Is there a gap in a four-state chain with the moves 02 ↔ 10 and 03 ↔ 21?

Each site of an infinite chain has the states |0⟩, |1⟩, |2⟩, |3⟩, and H = Σhᵢ, where hᵢ acts on 2 consecutive sites as P₁ + P₂ + 2P₃, with orthogonal projectors on
P₁: 2|02⟩ − |10⟩
P₂: |03⟩ − 2|21⟩
P₃: |11⟩
Bound Δ, the infimum of the positive spectrum over all finite defects and domain walls between zero-energy states.

All bounds are rounded outwards (lower ones down, upper ones up). The percentage width comes from the printed bounds.

The moves conserve the count N(1) + N(2) + 2N(3). Up to period 3, the repeating patterns on which no term acts are 0, 2, 3, 13, 23, 012, 013, 123, 133, 223 and 233.

Upper bounds. H maps a finite defect in such patterns only to other shapes and positions of it, and any positive level among these is at least Δ. A search of thousands of defects for low levels gave these examples:
- …222 00 333…, …222 021 333…, …222 101 333… and …222 0301 333… form a closed class, which stays in place. On it 5H = [[1,−2,0,0], [−2,8,−2,0], [0,−2,5,−2], [0,0,−2,1]]. Here there is 1 zero mode, and the next level is (5 − 2√5)/5 ≤ 0.1056.
- …000 20 333…, …000 100 333…, …000 221 333…, …000 1021 333… and …000 1101 333… form a closed class, which stays in place. On it 5H = [[5,−2,−2,0,0], [−2,2,0,−2,0], [−2,0,8,−2,0], [0,−2,−2,9,−2], [0,0,0,−2,11]]. Here the lowest level is at most 0.07286, a root of 125x³ − 500x² + 475x − 32.
- …000 2300 333… belongs to a closed class of 11 shapes, which stays in place. Here the lowest level is at most 0.03911.

On 3 sites, h₁+h₂ splits the strings on which it acts into connected classes:
002 010 (and 6 more with this spectrum): [[4,−2], [−2,1]]/5, eigenvalues 0, 1
003 021 101: [[1,−2,0], [−2,8,−2], [0,−2,1]]/5, eigenvalues 0, 1/5, 9/5
011 (and 3 more with this spectrum): 2
022 102 110: [[4,−2,0], [−2,5,−2], [0,−2,11]]/5, characteristic polynomial 25x³ − 100x² + 111x − 32, eigenvalues 0.451, 1.22, 2.33
023 103 121: [[4,−2,0], [−2,2,−2], [0,−2,4]]/5, eigenvalues 0, 4/5, 6/5
030 202 210: [[1,0,−2], [0,4,−2], [−2,−2,5]]/5, eigenvalues 0, 3/5, 7/5
031 211: [[1,−2], [−2,14]]/5, characteristic polynomial 5x² − 15x + 2, eigenvalues (15 − √185)/10, (15 + √185)/10
111: 4

Lower bounds. Let εₘ be the least nonzero level of m consecutive terms with open ends. Terms more than 1 apart commute, so their products are ≥ 0, and ‖h‖ ≤ 2. Squaring the block and adding its translates, as Knabe did, then gives Δ ≥ (mεₘ − 2)/(m − 1), which no length below makes positive. More flexibly, a semidefinite program makes Σᵢⱼhᵢhⱼ/(m − |i − j|) − γΣhᵢ/m + Y⊗1 − 1⊗Y ≥ 0 on the block, where Y acts on the excited states of m − 1 terms, within each class of strings that they connect. Over all translates Y cancels and only distant products are missing, so H² ≥ γH and Δ ≥ γ.
m | largest matrix | εₘ ≥ | in the class of | unknowns in Y | γ | seconds
2 | 3 | 0.1398 | 031 | 3 | fails (≈ −0.59) | 0.03
3 | 5 | 0.0728 | 0203 | 30 | fails (≈ −0.026) | 0.08
4 | 8 | 0.0453 | 03003 | 209 | 0.0223 | 1
5 | 13 | 0.0391 | 023003 | 1260 | 0.0375 | 7

What mattered at m = 5. Each version of that inequality is limited by a worst block state (uncertified), whose products at distance 0, 1, … add up to about the best γ, in units of its energy. With Y = 0 it has 1, 37, 29, 21, 12% of its energy on successive terms, whereas Y forces equal shares.
version | % of its energy in the leading parts of h | products by distance | γ
Y = 0 | P₂: 48, P₃: 29, P₁: 23 | 1.293, −1.647, 0.109, 0.017, 0.001 | none
no products beyond distance 1 | P₂: 53, P₃: 29, P₁: 18 | 1.292, −1.555 | none
full | P₂: 51, P₁: 27, P₃: 22 | 1.2167, −1.2734, 0.0826, 0.0109, 0.0007 | 0.0375

So 0.0375 ≤ Δ ≤ 0.03911, a width of 4.1% of the upper bound.